Do the charges −1, −0.95 and 0.95 bind at masses 1, 0.8 and 0.1?

In the 3D continuum (ħ = 1), three particles with masses 1, 0.8 and 0.1 and charges −1, −0.95 and 0.95 have
H = p₁²/2 + 5p₂²/8 + 5p₃² + 0.95/r₁₂ − 0.95/r₁₃ − 0.9025/r₂₃.
E is the bottom of the spectrum at zero total momentum.

Final and intermediate bounds are rounded outwards (lower ones down, upper ones up), with their coefficients rounded in the safe direction. Percentages come from the printed numbers.

1. The threshold. The atom 13 has reduced mass 1/11 and energy −361/8800 and the atom 23 has reduced mass 4/45 and energy −130321/3600000, so binding means E < −361/8800 ≈ −0.041023. Far away, particle 2 feels 0.0475/r, so any binding has to come from short distances.

2. One exponential. Any state's mean energy bounds E from above. Put r₁₂ = x + y, r₁₃ = x + z, r₂₃ = y + z, with volume r₁₂r₁₃r₂₃ dx dy dz. For the weight exp(−αx − βy − γz), let Π = αβγ. In units of 1/Π³, the overlap (the integral of 1) is 2(α + β + γ)(αβ + αγ + βγ) − 4Π, and the integral of 1/r₁₂ is 2α²β² + (α + β + γ)Π. By parts, ψ = e^(−F) has ⟨p²⟩ = ⟨∇²F⟩/2. Between two exponentials with exponents a, b and a′, b′ at a particle, its p² gives (a + b)(a′ + b′) − (ab′ + a′b)(1 − cos θ), with θ the angle there, and the integral of 1 − cos θ₁ is 4α²(β + γ). Take ψ = exp(−r₁₂/2 − 13r₁₃/2).
ψ² has (α, β, γ) = (14, 1, 13), Π = 182 and overlap 2·28·209 − 4·182 = 10976. 1/r₁₂ gives 2·14² + 5096 = 5488, 1/r₁₃ gives 2·182² + 5096 = 71344 and 1/r₂₃ gives 2·13² + 5096 = 5434.
Then p₁² gives (1/2)·5488 + (13/2)·71344 = 466480, p₂² gives (1/2)·5488 = 2744 and p₃² gives (13/2)·71344 = 463736. The kinetic energy is (1/2)·466480 + (5/8)·2744 + 5·463736 = 2553635 and the net attraction is −0.95·5488 + 0.95·71344 + 0.9025·5434 = 67467.385.
Multiplying the exponents by λ gives ⟨H⟩ ≤ 232.657λ² − 6.14680λ. At λ ≈ 0.01321, E ≤ −6.14680²/(4·232.657) ≤ −0.040599. That is 1.0% above −361/8800.

3. Two exponentials. Take ψ = φ + 0.9χ, with φ = exp(−r₁₂ − 13r₁₃) and χ = exp(−r₁₂ − 3r₁₃ − 12r₂₃).
φ² has (α, β, γ) = (28, 2, 26), Π = 1456 and overlap 2·56·836 − 4·1456 = 87808. 1/r₁₂ gives 2·56² + 81536 = 87808, 1/r₁₃ gives 2·728² + 81536 = 1141504 and 1/r₂₃ gives 2·52² + 81536 = 86944.
Then p₁² gives 87808 + 13·1141504 = 14927360, p₂² gives 87808 and p₃² gives 13·1141504 = 14839552. The kinetic energy is (1/2)·14927360 + (5/8)·87808 + 5·14839552 = 81716320 and the net attraction is −0.95·87808 + 0.95·1141504 + 0.9025·86944 = 1079478.16.
φχ has (α, β, γ) = (18, 14, 28), Π = 7056 and overlap 2·60·1148 − 4·7056 = 109536. 1/r₁₂ gives 2·252² + 423360 = 550368, 1/r₁₃ gives 2·504² + 423360 = 931392 and 1/r₂₃ gives 2·392² + 423360 = 730688. The three 1 − cos θ give 54432, 36064 and 100352.
Then p₁² gives 56·109536 − 16·54432 = 5263104, p₂² gives 13·109536 − 12·36064 = 991200 and p₃² gives 195·109536 − 156·100352 = 5704608. The kinetic energy is (1/2)·5263104 + (5/8)·991200 + 5·5704608 = 31774092 and the net attraction is −0.95·550368 + 0.95·931392 + 0.9025·730688 = 1021418.72.
χ² has (α, β, γ) = (8, 26, 30), Π = 6240 and overlap 2·64·1228 − 4·6240 = 132224. 1/r₁₂ gives 2·208² + 399360 = 485888, 1/r₁₃ gives 2·240² + 399360 = 514560 and 1/r₂₃ gives 2·780² + 399360 = 1616160.
Then p₁² gives 485888 + 3·514560 = 2029568, p₂² gives 485888 + 12·1616160 = 19879808 and p₃² gives 3·514560 + 12·1616160 = 20937600. The kinetic energy is (1/2)·2029568 + (5/8)·19879808 + 5·20937600 = 118127664 and the net attraction is −0.95·485888 + 0.95·514560 + 0.9025·1616160 = 1485822.8.
Relative to φ², the other two have the weights 1.8·(13/63)³ ≈ 0.01581543 and 0.81·(7/30)³ = 0.01029. The sums are about 90900.94 for the norm, 83434370 for the kinetic energy and 1110921 for the attraction.
Multiplying the exponents by λ gives ⟨H⟩ ≤ 917.861λ² − 12.2212λ. At λ ≈ 0.006657, E ≤ −12.2212²/(4·917.861) ≤ −0.040680.

Result: E ≤ −361/8800, the threshold itself. The trial states reach only −0.040680, so they fail to prove binding. A large basis reaches −0.041905 (uncertified).

Second case. Three particles with masses 1, 0.8 and 0.1 and charges −1, −1 and 1 have
H = p₁²/2 + 5p₂²/8 + 5p₃² + 1/r₁₂ − 1/r₁₃ − 1/r₂₃.

1. The threshold. The atom 13 has reduced mass 1/11 and energy −1/22 and the atom 23 has reduced mass 4/45 and energy −2/45, so binding means E < −1/22 ≈ −0.045455.

2. One exponential. Take ψ = exp(−r₁₂/2 − 13r₁₃/2).
ψ² has (α, β, γ) = (14, 1, 13), Π = 182 and overlap 2·28·209 − 4·182 = 10976. 1/r₁₂ gives 2·14² + 5096 = 5488, 1/r₁₃ gives 2·182² + 5096 = 71344 and 1/r₂₃ gives 2·13² + 5096 = 5434.
Then p₁² gives (1/2)·5488 + (13/2)·71344 = 466480, p₂² gives (1/2)·5488 = 2744 and p₃² gives (13/2)·71344 = 463736. The kinetic energy is (1/2)·466480 + (5/8)·2744 + 5·463736 = 2553635 and the net attraction is −5488 + 71344 + 5434 = 71290.
Multiplying the exponents by λ gives ⟨H⟩ ≤ 232.657λ² − 6.49508λ. At λ ≈ 0.01396, E ≤ −6.49508²/(4·232.657) ≤ −0.045330. That is 0.27% above −1/22.

3. Two exponentials. Take ψ = φ + 0.8χ, with φ = exp(−3r₁₃ − 8r₂₃) and χ = exp(−r₁₂ − 8r₁₃ − r₂₃).
φ² has (α, β, γ) = (6, 16, 22), Π = 2112 and overlap 2·44·580 − 4·2112 = 42592. 1/r₁₂ gives 2·96² + 92928 = 111360, 1/r₁₃ gives 2·132² + 92928 = 127776 and 1/r₂₃ gives 2·352² + 92928 = 340736.
Then p₁² gives 3·127776 = 383328, p₂² gives 8·340736 = 2725888 and p₃² gives 3·127776 + 8·340736 = 3109216. The kinetic energy is (1/2)·383328 + (5/8)·2725888 + 5·3109216 = 17441424 and the net attraction is −111360 + 127776 + 340736 = 357152.
φχ has (α, β, γ) = (12, 10, 20), Π = 2400 and overlap 2·42·560 − 4·2400 = 37440. 1/r₁₂ gives 2·120² + 100800 = 129600, 1/r₁₃ gives 2·240² + 100800 = 216000 and 1/r₂₃ gives 2·200² + 100800 = 180800. The three 1 − cos θ give 17280, 12800 and 35200.
Then p₁² gives 27·37440 − 3·17280 = 959040, p₂² gives 16·37440 − 8·12800 = 496640 and p₃² gives 99·37440 − 67·35200 = 1348160. The kinetic energy is (1/2)·959040 + (5/8)·496640 + 5·1348160 = 7530720 and the net attraction is −129600 + 216000 + 180800 = 267200.
χ² has (α, β, γ) = (18, 4, 18), Π = 1296 and overlap 2·40·468 − 4·1296 = 32256. 1/r₁₂ gives 2·72² + 51840 = 62208, 1/r₁₃ gives 2·324² + 51840 = 261792 and 1/r₂₃ gives 2·72² + 51840 = 62208.
Then p₁² gives 62208 + 8·261792 = 2156544, p₂² gives 62208 + 62208 = 124416 and p₃² gives 8·261792 + 62208 = 2156544. The kinetic energy is (1/2)·2156544 + (5/8)·124416 + 5·2156544 = 11938752 and the net attraction is −62208 + 261792 + 62208 = 261792.
Relative to φ², the other two have the weights 1.6·(22/25)³ = 1.0903552 and 0.64·(44/27)³ ≈ 2.7697892. The sums are about 172757.2 for the norm, 58720410 for the kinetic energy and 1373604 for the attraction.
Multiplying the exponents by λ gives ⟨H⟩ ≤ 339.902λ² − 7.95106λ. At λ ≈ 0.01170, E ≤ −7.95106²/(4·339.902) ≤ −0.046498.

Result: E ≤ −0.046498. The system is bound by at least 0.046498 − 1/22 ≥ 0.001043, or about 2.3% of the atom's binding energy, which step 2's state missed. A large basis gives −0.049458 (uncertified), so the proof finds about 26% of the binding.
Step 3's state has ⟨1/r₁₂⟩ ≤ 0.0288, ⟨1/r₁₃⟩ ≈ 0.0737 and ⟨1/r₂₃⟩ ≈ 0.0481. So it stays below −1/22 while the coefficient of 1/r₁₂ is under 1 + 0.001043/0.0288 ≥ 1.036.